Stability against breakup of charges (+3, −2, −2, +3) of masses (∞, 5, 3, 1) in a plane

Four point charges move in a continuous plane, with H = Σ pᵢ²/2mᵢ + Σᵢ<ⱼ qᵢqⱼ/rᵢⱼ and ħ = 1. Particles 1 to 4 have charges +3, −2, −2, +3 and masses ∞, 5, 3, 1. E is the bottom of the spectrum. Labels such as 12 name groups of particles. Is there a bound state, and by how much?

All bounds are rounded outwards (lower ones down, upper ones up), with T and the required −V rounded up. Percentages come from the printed numbers and, except the first trial function's, are rounded down.

By the HVZ theorem the continuum starts at the lowest breakup into two fragments. A trial energy proves binding only against lower bounds on those. A fragment with no attraction counts as 0, and a pair with attraction −g/r and ν = 1/mᵢ + 1/mⱼ has −2g²/ν. Triples are bounded below by a verified local energy (Barta) or by their pairs. Upper bounds come from Gaussians or from their own breakups. Rounded outwards:
12: g = 6, ν = 0.2, energy −360
13: g = 6, ν = 1/3, energy −216
24: g = 6, ν = 1.2, energy −60
34: g = 6, ν = 4/3, energy −54
123: [−409.35, −407.03], at least 13% below its pair 12
124: [−360.54, −360.00], not shown to be below its pair 12
134: [−216.38, −216.00], not shown to be below its pair 13
234: [−81.97, −81.48], at least 35% below its pair 24

The breakups are:
fragments | their charges | energy
12 + 34 | +1, +1 | −414
123 + 4 | −1, +3 | [−409.35, −407.03]
124 + 3 | +4, −2 | [−360.54, −360.00]
13 + 24 | +1, +1 | −276
134 + 2 | +4, −2 | [−216.38, −216.00]
234 + 1 | −1, +3 | [−81.97, −81.48]
14 + 23 | +6, −4 | 0
The lowest is 12 + 34.

A first trial function is exp(−Σ aᵢⱼrᵢⱼ²), with a₁₂ = 1400, a₁₃ = 65, a₂₄ = 2.5, a₃₄ = 9.0 and the rest zero. Its kinetic energy is Σaν ≈ (1400 × 0.2 + 65 × 1/3 + 2.5 × 1.2 + 9.0 × 4/3) ≈ 317. Each ⟨1/r⟩ is √(2π/Ω), where Ω is the pair's resistance in a network of conductances aᵢⱼ: Ω₁₂ = 7.133×10⁻⁴, Ω₁₃ = 0.01494, Ω₁₄ = 0.09615, Ω₂₃ = 0.01561, Ω₂₄ = 0.09652, Ω₃₄ = 0.08769. The potential energy is −6 × 93.85 − 6 × 20.51 + 9 × 8.084 + 4 × 20.06 − 6 × 8.068 − 6 × 8.465 ≈ −632. The total, about −315, is 24% short of −414.00.

Sums of such Gaussians, with every aᵢⱼ locally optimized as a random search adds terms, under a growing cap on their widths, give in ball arithmetic the upper bounds U. Margins are relative, and rounded down.
Gaussians | U | margin below −414.00 | seconds
1 | −323 | −22.0% | 0.08
3 | −396 | −4.35% | 0.3
8 | −411 | −0.725% | 0.9
20 | −413.36 | −0.155% | 1.9
60 | −427.40 | 3.23% | 3.8
200 | −427.77 | 3.32% | 13

U first passes −414.00 with 60 Gaussians. The system is bound, by at least 13.7. A separate splitting of H into triples gives E ≥ −446.8, so the binding energy is at most 32.8.

In the last trial state (⟨1/r⟩ is rounded so as to raise the energy, and ⟨r⟩ is uncertified):
pairs | qᵢqⱼ | ⟨1/r⟩ | ⟨r⟩ | ⟨r⟩ of the pair alone
12 | −6 | 112.81 | 0.0183 | 0.0167
13 | −6 | 41.335 | 0.0568 | 0.0278
14 | +9 | 10.065 | 0.168 | –
23 | +4 | 29.609 | 0.0625 | –
24 | −6 | 10.515 | 0.169 | 0.100
34 | −6 | 12.763 | 0.160 | 0.111
Its potential energy is thus V ≤ −855.51, and its kinetic energy is found to be T ≤ 1612.1/m₂ + 246.93/m₃ + 23.061/m₄. For other masses the same state, best dilated, gives E ≤ −V²/(4T). That proves binding if it's below each breakup whose fragments don't have opposite charges, since a 1/r tail binds any that do. For example:
change | T | E ≤ | those breakups ≥ | verdict
m₂ × 0.5 | 750.22 | −243.8 | −267.5 (13 + 24) | undecided
m₂ × 0.9 | 463.62 | −394.6 | −378.0 (12 + 34) | bound
m₂ × 1.1 | 398.49 | −459.1 | −450.0 (12 + 34) | bound
m₂ × 2 | 266.59 | −686.3 | −774.0 (12 + 34) | undecided
m₃ × 0.5 | 510.11 | −358.6 | −403.2 (12 + 34) | undecided
m₃ × 0.9 | 436.94 | −418.7 | −412.6 (12 + 34) | bound
m₃ × 1.1 | 420.31 | −435.3 | −415.3 (12 + 34) | bound
m₃ × 2 | 386.64 | −473.2 | −492.0 (13 + 24) | undecided
m₄ × 0.5 | 450.86 | −405.8 | −390.9 (12 + 34) | bound
m₄ × 0.9 | 430.36 | −425.1 | −409.9 (12 + 34) | bound
m₄ × 1.1 | 425.70 | −429.8 | −418.0 (12 + 34) | bound
m₄ × 2 | 416.27 | −439.5 | −446.4 (12 + 34) | undecided
At the original masses it's enough that −V ≥ 841.69 > √(4 × 427.80 × 414.00). The repulsions add up to at most 209.1 and can only raise thresholds, so they could all be 6.6% stronger.